Do 5pσ and 5gπ cross in CH⁶⁺?

An electron in ℝ³ has H = −½Δ − 6/r_A − 1/r_B in atomic units, with A and B fixed R apart. In ξ = (r_A+r_B)/R and η = (r_B−r_A)/R, the level 5pσ has axial angular momentum m = 0, 3 nodes in ξ and one node in η, and 5gπ has m = 1, no node in ξ and 3 nodes in η (the names are those of the united atom). Are their energies E(R) ever equal?

Bounds are rounded outwards (lower ones down, upper ones up). The column "apart by at least" and the percentage come from the printed bounds.

5pσ starts from charge 7's 5p as −49/50 − 0.3136R². 4sσ and 5pσ never cross, so at large R they end at −9/8 (n = 4 on A) and −18/25 (n = 5 on A), 5pσ with parabolic numbers n₁ = 3, n₂ = 1. There it is about −18/25 − 1/R + 5/(2R²).
5gπ starts from charge 7's 5g as −49/50 − 0.005770R². 2pπ, 3dπ, 4fπ and 5gπ never cross, so at large R they end at −9/2 (n = 2 on A), −2 (n = 3 on A), −9/8 (n = 4 on A) and −18/25 (n = 5 on A), 5gπ with parabolic numbers n₁ = 0, n₂ = 3. There it is about −18/25 − 1/R − 15/(4R²).
These series put 5pσ lower at small R and 5gπ lower at large R.

With E = −2p²/R², 2r_Ar_B(H−E) is the sum of X = −∂(ξ²−1)∂ + m²/(ξ²−1) + p²(ξ²−1) − 7Rξ on ξ > 1 and Y = −∂(1−η²)∂ + m²/(1−η²) + p²(1−η²) − 5Rη on |η| < 1. 5pσ pairs X's fourth eigenvalue α with Y's second β, and 5gπ the lowest with the fourth. As α + β grows with p and vanishes at the level, a level is above a trial energy exactly when its α + β > 0 there. On Laguerre and Legendre series, X and Y are diagonal plus a sum of squares. Dropping the squares beyond a cut gives exact floors under α and β, and zeroing the coefficients beyond it gives ceilings.
At R = 0.6 and p = 0.422, 5pσ has α ≤ −2.64 and β ≤ 2.59, so α + β ≤ −0.05; 5gπ has α ≥ −20.0 and β ≥ 20.1, so α + β ≥ 0.1. So 5pσ < −2(0.422/0.6)² < 5gπ.
At R = 1 and p = 0.7, 5pσ has α ≥ −2.81 and β ≥ 2.96, so α + β ≥ 0.15; 5gπ has α ≤ −20.5 and β ≤ 20.4, so α + β ≤ −0.1. So 5gπ < −2(0.7/1)² < 5pσ.
Hence they cross between 0.6 and 1. At 1, cuts at N Laguerre and L Legendre terms give:
N | L | 5gπ | 5pσ | apart by at least | time
5 | 5 | [−1.01, −0.98] | [−1.34, −0.96] | overlap | 10 ms
6 | 5 | [−1.01, −0.98] | [−1.19, −0.96] | overlap | 20 ms
7 | 5 | [−1.01, −0.98] | [−1.08, −0.96] | overlap | 20 ms
8 | 5 | [−1.005, −0.984] | [−0.987, −0.968] | overlap | 20 ms
10 | 7 | [−0.9859, −0.9858] | [−0.9683, −0.9682] | 0.0175 | 20 ms

Bisecting [0.6, 1], with cuts that enclose each level to 1/30 of their difference before rounding:
R | 5pσ | 5gπ | lower | N, L (each the larger of the two levels')
0.8 | [−0.98283, −0.98282] | [−0.98373, −0.98372] | 5gπ | 10, 7
0.7 | [−0.9901, −0.9899] | [−0.9830, −0.9828] | 5pσ | 11, 6
0.75 | [−0.9866, −0.9864] | [−0.9833, −0.9832] | 5pσ | 11, 7
0.78 | [−0.98429, −0.98428] | [−0.98355, −0.98353] | 5pσ | 10, 7
0.79 | [−0.983561, −0.983558] | [−0.983630, −0.983629] | 5gπ | 10, 8
0.785 | [−0.98393, −0.98392] | [−0.98359, −0.98358] | 5pσ | 10, 7
0.788 | [−0.983707, −0.983704] | [−0.983614, −0.983610] | 5pσ | 10, 7
A crossing lies in [0.788, 0.79], a range of 0.25%. The product RE falls as R grows, by the virial theorem, so the energy there is between 0.79×(−0.98356)/0.788 ≥ −0.9861 and 0.788×(−0.9837)/0.79 ≤ −0.9812, using long cuts for 5pσ's floor at 0.79 and its ceiling at 0.788.

There, uncertified, 5pσ has kinetic energy 0.926, ⟨ξ⟩ = 4.01 and ⟨η⟩ = −0.10 in its eigenfunctions of X and Y, and 5gπ has 0.991, 8.11 and −0.04, so the slopes differ by 0.065/0.788 ≈ 0.082.

Since RE falls, on a stretch [x, y] the difference 5pσ − 5gπ is at least (y × 5pσ's floor at y − x × 5gπ's ceiling at x)/y:
on [1.87, 2], (1.87×1 − 2×0.916)/2 ≥ 0.0190;
on [1.76, 1.87], (1.76×0.998 − 1.87×0.921)/1.87 ≥ 0.0182;
on [1.661, 1.76], (1.661×0.996 − 1.76×0.926)/1.76 ≥ 0.0139;
on [1.575, 1.661], (1.575×0.994 − 1.661×0.93)/1.661 ≥ 0.0125;
on [1.501, 1.575], (1.501×0.993 − 1.575×0.934)/1.575 ≥ 0.0123;
on [1.436, 1.501], (1.436×0.992 − 1.501×0.938)/1.501 ≥ 0.0110;
on [1.379, 1.436], (1.379×0.991 − 1.436×0.941)/1.436 ≥ 0.0106;
on [1, 1.004], (1×0.985 − 1.004×0.968)/1.004 ≥ 0.0130.
With 13 more such stretches, not shown, that excludes a crossing from 1 to 2.